Casimir inequalities for the spin-(½, 1, ½, ½) Heisenberg chain of linear tetramers

Each cell n ∈ ℤ has spins aₙ, bₙ, cₙ and dₙ of lengths ½, 1, ½ and ½ (ħ = 1), and

H = Σₙ [4 (aₙ·bₙ + cₙ·dₙ) + 8 bₙ·cₙ + dₙ·aₙ₊₁].

Bound the ground-state energy per cell, e, in exact rationals by adding angular momenta.

Bounds and percentage ranges are rounded outwards (lower ends down, upper ends up), but a fraction's decimal after ≈ is rounded to the nearest. The gap and percentages come from the printed bounds.

Averaged over n, let x = ⟨aₙ·bₙ⟩, y = ⟨cₙ·dₙ⟩, z = ⟨bₙ·cₙ⟩ and u = ⟨dₙ·aₙ₊₁⟩, so that e = 4x + 4y + 8z + u. A block here is two groups of spins, with one coupling inside each and one between them. The pairs in a group of total length A add up to [A(A + 1) − Σs(s + 1)]/2, and groups of lengths A ≥ B have a scalar product in [−B(A + 1), AB]. A block's lowest level is a linear inequality on the means, and a linear program combines these.

Single bonds give x ≥ −1, y ≥ −3/4, z ≥ −1 and u ≥ −3/4, so e ≥ −4 − 3 − 8 − 3/4 = −63/4 = −15.75.

Blocks of three spins:
- a₂·(d₁ + b₂) ≥ −½×(3/2 + 1), so x + u ≥ −5/4 (the last optimum had −7/4).
- c₁·(b₁ + d₁) ≥ −½×(3/2 + 1), so y + z ≥ −5/4 (was −7/4).
Then e = 3x + (x + u) + 4(y + z) + 4z ≥ −3 − 5/4 − 5 − 4 = −53/4 = −13.25. An optimal point is x = −1, y = −1/4, z = −1, u = −1/4. Such blocks of four, five or six gain nothing in x, y, z and u alone.

All two-group blocks of up to six among seven consecutive spins (ordered a₁, b₁, c₁, d₁, a₂, …), with 24 unknowns, stay at −53/4.

From above, take products of blocks in which two groups at full length are coupled to their least total spin. The projection theorem gives the moments, and a bond between blocks has their product. Periods of 1 and 2 cells were searched.
- Single spins, repeated every cell: point a₁, c₁ up and b₁, d₁ down. Then x = −1/2, y = −1/4, z = −1/2 and u = −1/4, so e ≤ −29/4 = −7.25.
- Pairs, repeated every cell: couple b₁ with c₁ to total spin ½, pointing down, so that ⟨b₁·c₁⟩ = −1, ⟨bᶻ₁⟩ = −2/3 and ⟨cᶻ₁⟩ = 1/6; point a₁ up and d₁ down. Then x = −1/3, y = −1/12, z = −1 and u = −1/4, so e ≤ −119/12 ≈ −9.9167.
- Up to five spins, repeated every cell: couple a₁ + c₁ (spin 1) with b₁ to a singlet, so that, for example, ⟨a₁·b₁⟩ = −1; point d₁ up. Then x = −1, y = 0, z = −1 and u = 0, so e ≤ −12.

Numerically, locally translation-invariant density matrices on 10 spins certify e ≥ −12.48419 (0.9 s for the best cluster tried), and a matrix-product state of bond dimension 16 certifies e ≤ −12.48401 (0.7 s). The gap between the rational bounds −53/4 and −12 is 1.25, about 10% of |e| ≈ 12.48401. By the numerical bounds, the rational lower bound's own error is 61 to 62% of that gap.

The matrix-product state has x = −0.9720, y = −0.2177, z = −0.9503 and u = −0.1227 (uncertified). Its excess over −53/4 is the sum of each inequality's slack times its multiplier:

inequality | slack | multiplier | product
x ≥ −1 | 0.0280 | 3 | 0.0840
x + u ≥ −5/4 | 0.1553 | 1 | 0.1553
y + z ≥ −5/4 | 0.0820 | 4 | 0.3280
z ≥ −1 | 0.0497 | 4 | 0.1988

These products, from the rounded means, add up to 0.7661.

With coupling J on the u bonds, e = 4x + 4y + 8z + Ju. The inequalities above give:

J | optimal x, y, z, u | e ≥
0 to 4 | −1, −1/4, −1, −1/4 | −13 − (1/4)J
4 to 32 | −1/2, −1/4, −1, −3/4 | −11 − (3/4)J